Barta and Temple with polynomials for a linear-plus-quadratic potential in a ball

(a) A particle in the unit ball, with ψ = 0 on the boundary, has H = −∇² + V with V = 2r² − 4r (ħ²/2m = 1). E₀ is its lowest energy. Enclose E₀.
(b) As in (a), with V = 2r² − 20r.

Bounds are rounded outwards (lower ones down, upper ones up), the second level without V is rounded down, and energy variances are rounded up. Gaps and percentages come from the rounded numbers as printed.

(a) The ground state has no node, so work among radial states. Here ∇²ψ = ψ″ + 2ψ′/r, with weight r².

If ψ > 0 inside, Barta's inequality gives E₀ ≥ inf U, where U = Hψ/ψ.

For ψ = (1 − r)(1 + r/2) = 1 − r/2 − r²/2, Hψ = 1/r + 3 − 4r + 4r² + r³ − r⁴, and
  r(1 − r)(2 + r)(U − 25/4) = 2 − 13r/2 − 7r²/4 + 57r³/4 + 2r⁴ − 2r⁵ = r(r − 1/2)²[(1 − r)(2 + 2r) + 51/4] + 13(r − 163/416)² + 55/13312 ≥ 0
so E₀ ≥ 25/4 = 6.25.

For ψ = (1 − r)(1 + r − r²) = 1 − 2r² + r³, Hψ = 12 − 16r + 2r² + 8r³ − 8r⁴ + 2r⁵, and
  (1 + r − r²)(U − 319/40) = 161/40 − 479r/40 + 239r²/40 + 6r³ − 2r⁴ = (r − 1/2)²[r(4 − 2r) + 19/40] + 10(r − 5/8)² ≥ 0
so E₀ ≥ 319/40 = 7.975.

Without V the second level of this sector is 4π² > 39. As
  V + 2 = 2 − 4r + 2r² = 2(1 − r)² ≥ 0
H's second level is E₁ ≥ 39 − 2 = 37 = ρ. If E₁ ≥ ρ, then (H − E₀)(H − ρ) ≥ 0, so a state of mean energy η < ρ and variance σ² gives Temple's bounds η − σ²/(ρ − η) ≤ E₀ ≤ η.

For ψ = 1 − 2r² + r³, (H − 8)ψ = 4 − 16r + 18r² − 8r⁴ + 2r⁵. Averaging over the normalized measure, ⟨rⁿ⟩ = 3/(n + 3). Then
  ‖ψ‖² = ⟨1 − 4r² + 2r³ + 4r⁴ − 4r⁵ + r⁶⟩ = 1 − 12/5 + 1 + 12/7 − 3/2 + 1/3 = 31/210
  (ψ, (H − 8)ψ) = ⟨4 − 16r + 10r² + 36r³ − 60r⁴ + 20r⁵ + 16r⁶ − 12r⁷ + 2r⁸⟩ = 4 − 12 + 6 + 18 − 180/7 + 15/2 + 16/3 − 18/5 + 6/11 = 149/2310
  ‖(H − 8)ψ‖² = ⟨16 − 128r + 400r² − 576r³ + 260r⁴ + 272r⁵ − 352r⁶ + 72r⁷ + 64r⁸ − 32r⁹ + 4r¹⁰⟩ = 16 − 96 + 240 − 288 + 780/7 + 102 − 352/3 + 108/5 + 192/11 − 8 + 12/13 = 1094/15015
so η = 8 + (149/2310)/(31/210) = 2877/341 and σ² = (1094/15015)/(31/210) − (149/341)² < 0.303. Thus E₀ ≥ 2877/341 − 0.303/(37 − 2877/341) > 8.4263.

So 8.4263 ≤ E₀ ≤ 8.4370, a gap of 0.11% of the kinetic energy (9.87). Numerically (uncertified) E₀ ≈ 8.43051. On the same scale the lower bounds 6.2500, 7.9750 and 8.4263 miss it by 22%, 4.6% and 0.043%, and the upper by 0.066%.

(b) For ψ = (1 − r)(1 + r) = 1 − r², Hψ = 6 − 20r + 2r² + 20r³ − 2r⁴, and
  (1 − r)(1 + r)(U + 2) = 8 − 20r + 20r³ − 2r⁴ = r(r − 2/3)²(52/3 − 2r) + 24(r − 187/324)² + 23/4374 ≥ 0
so E₀ ≥ −2.

As
  V + 18 = 18 − 20r + 2r² = (1 − r)(18 − 2r) ≥ 0
H's second level is E₁ ≥ 39 − 18 = 21 = ρ.

For ψ = 1 + r/2 − 5r²/2 + r³, Hψ = −1/r + 15 − 32r − 8r² + 51r³ − 25r⁴ + 2r⁵. Averaging over the normalized measure, ⟨rⁿ⟩ = 3/(n + 3). Then
  ‖ψ‖² = ⟨1 + r − 19r²/4 − r³/2 + 29r⁴/4 − 5r⁵ + r⁶⟩ = 1 + 3/4 − 57/20 − 1/4 + 87/28 − 15/8 + 1/3 = 181/840
  (ψ, Hψ) = ⟨−1/r + 29/2 − 22r − 125r²/2 + 142r³ − 23r⁴/2 − 146r⁵ + 229r⁶/2 − 30r⁷ + 2r⁸⟩ = −3/2 + 29/2 − 33/2 − 75/2 + 71 − 69/14 − 219/4 + 229/6 − 9 + 6/11 = 31/924
  ‖Hψ‖² = ⟨1/r² − 30/r + 289 − 944r + 682r² + 2092r³ − 3954r⁴ + 844r⁵ + 2873r⁶ − 2582r⁷ + 829r⁸ − 100r⁹ + 4r¹⁰⟩ = 3 − 45 + 289 − 708 + 2046/5 + 1046 − 11862/7 + 633/2 + 2873/3 − 3873/5 + 2487/11 − 25 + 12/13 = 36313/30030
so η = (31/924)/(181/840) = 310/1991 and σ² = (36313/30030)/(181/840) − (310/1991)² < 5.59. Thus E₀ ≥ 310/1991 − 5.59/(21 − 310/1991) > −0.113.

So −0.113 ≤ E₀ ≤ 0.156, a gap of 2.6% of the kinetic energy (10.2). Numerically (uncertified) E₀ ≈ 0.0833. On the same scale the lower bounds −2.000 and −0.113 miss it by 20% and 1.9%, and the upper by 0.71%.